Grand potential of free fermions on a three-dimensional net with coordination 4 and 6 at T = 1/4

The infinite net has sites A, B and C in each cell (r₁,r₂,r₃). The bonds are A–A(0,1,0), A–B, A–C(−1,0,0), B–B(0,1,0), B–B(0,0,1), B–C, C–C(0,1,0) and their translates, where a bare letter means cell 0. Spinless fermions hop with the one-particle matrix h, whose elements are −1 on every bond, with site energies −1 on A, C and 1 on B measured from the chemical potential. With Boltzmann's constant 1, bound W = −1/6 − T ln 2 − Ω, where Ω is the grand potential per site.

Bounds are rounded outwards (lower ones down, upper ones up), and the gaps between them come from the printed numbers.

Over h's eigenvalues ε, Ω = ⟨ε⟩/2 − T⟨ln 2cosh(ε/2T)⟩. So W is the mean of g(x) = (1/4) ln cosh(2√x) over the spectrum of x = h². As a sum of T ln(1 + x/ν²) over Matsubara frequencies ν, g has derivatives of alternating sign. The absolute entries of h map the site weights (1, 2, 1) to (6, 12, 6), at most 6 times as much, so x ≤ 36.

Summing the squares in a row of hᵏ gives the diagonal of h²ᵏ.
At A and C, h²: 5×1² = 5; h⁴: 5² + 7×2² + 6×1² = 59; h⁶: 4×12² + 11² + 2×6² + 14×3² + 16×1² = 911; h⁸: 59² + 5×36² + 2×32² + 4×22² + 2×20² + 2×12² + 8×6² + 34×4² + 7×2² + 16×1² = 15909.
At B, h²: 7×1² = 7; h⁴: 7² + 12×2² + 10×1² = 107; h⁶: 2×18² + 2×16² + 15² + 2×12² + 4×6² + 28×3² + 20×1² = 2089; h⁸: 107² + 4×52² + 4×48² + 4×36² + 2×34² + 2×28² + 4×22² + 2×20² + 8×12² + 16×6² + 48×4² + 10×2² + 14×1² = 45831.

For k = 0, 1, …, the moments mₖ = ⟨xᵏ⟩ begin 1, 17/3, 75, 3911/3, 25883, 1675687/3, 12797949, 306969027. The means of (36 − x)xᵏ begin 91/3, 129, 4189/3, 21049, 1119677/3, 7310295.

A Gauss, Radau or Lobatto rule replaces the spectrum by a few weighted nodes with the same moments up to order K, fixing none, one or both ends of x's range as nodes. The others are the roots of a polynomial that is orthogonal under the weight which vanishes at those ends. The rule integrates a Hermite interpolant of g, whose remainder has one sign, so rules with a node at 0 give lower bounds and the others upper bounds.
K = 1: Lobatto gives (91/108) g(0) + (17/108) g(36), so W ≥ 0.444.
   Gauss gives g(17/3), so W ≤ 1.017.
K = 2: Radau gives (386/675) g(0) + (289/675) g(225/17), so W ≥ 0.704.
   Radau gives 0.9555 g(387/91) + (386/8667) g(36) ≈ 0.820 + 0.126, so W ≤ 0.946.
K = 3: Lobatto gives 0.5115 g(0) + 0.4734 g(4189/387) + 0.01507 g(36) ≈ 0 + 0.6967 + 0.0426, so W ≥ 0.739.
   Gauss, from the roots of 193x² − 3954x + 7931, gives 0.7864 g(2.254) + 0.2136 g(18.23) ≈ 0.455 + 0.419, so W ≤ 0.874.
K = 4: Radau, from the roots of 7931x² − 220029x + 1087552, gives 0.4005 g(0) + 0.47792 g(6.4357) + 0.12160 g(21.307) ≈ 0 + 0.52340 + 0.25958, so W ≥ 0.782.
   Radau, from the roots of 115715x² − 2062617x + 3445084, gives 0.7381 g(1.865) + 0.2564 g(15.96) + 0.005502 g(36) ≈ 0.377 + 0.468 + 0.016, so W ≤ 0.861.
K = 5: Lobatto, from the roots of 861271x² − 21099027x + 87847918, gives 0.36223 g(0) + 0.47654 g(5.318) + 0.15884 g(19.18) + 0.0023865 g(36) ≈ 0 + 0.4669 + 0.3203 + 0.0067, so W ≥ 0.793.
   Gauss, from the roots of 653319x³ − 23700793x² + 203819664x − 229128824, gives 0.64457 g(1.319) + 0.288564 g(11.1814) + 0.066864 g(23.78) ≈ 0.2601 + 0.4325 + 0.1514, so W ≤ 0.844.

Gaps are relative to the last row's midpoint, W ≈ 0.823, and some odd K are skipped.
K | W ≥ | W ≤ | gap/W
6 | 0.806 | 0.840 | 4.1%
7 | 0.810 | 0.833 | 2.8%
8 | 0.815 | 0.831 | 1.9%
10 | 0.8195 | 0.8263 | 0.83%
12 | 0.8211 | 0.8245 | 0.41%
14 | 0.8219 | 0.8237 | 0.22%
These rules and 14 exact moments took 0.3 s. The high-temperature series begins 17/6 − 25 + 62576/135 − 3520088/315 ≈ −10734, with growing terms. Over a range of T, K = 8 gives:
T | W ≥ | W ≤
1 | 0.510166 | 0.510191
1/2 | 0.6931 | 0.6950
1/4 | 0.815 | 0.831
1/8 | 0.881 | 0.913
1/16 | 0.914 | 0.957

Now reverse the hopping's sign on the A–A(0,1,0) and B–B(0,0,1) bonds.
At A, h²: 5×1² = 5; h⁴: 5² + 3×2² + 6×1² = 43; h⁶: 11² + 4×8² + 2×3² + 2×2² + 28×1² = 431.
At B, h²: 7×1² = 7; h⁴: 7² + 10×2² + 10×1² = 99; h⁶: 4×16² + 15² + 12² + 8² + 4×6² + 18×3² + 2×2² + 30×1² = 1801.
At C, h²: 5×1² = 5; h⁴: 5² + 5×2² + 6×1² = 51; h⁶: 12² + 11² + 2×10² + 8² + 8×3² + 22×1² = 623.
The moments become 1, 17/3, 193/3, 2855/3, 50833/3, 1034087/3, …, first differing at m₂. With the same K for both models, it takes K = 7 to prove that this lowers Ω, by W ≥ 0.836 against the old bound, W ≤ 0.833.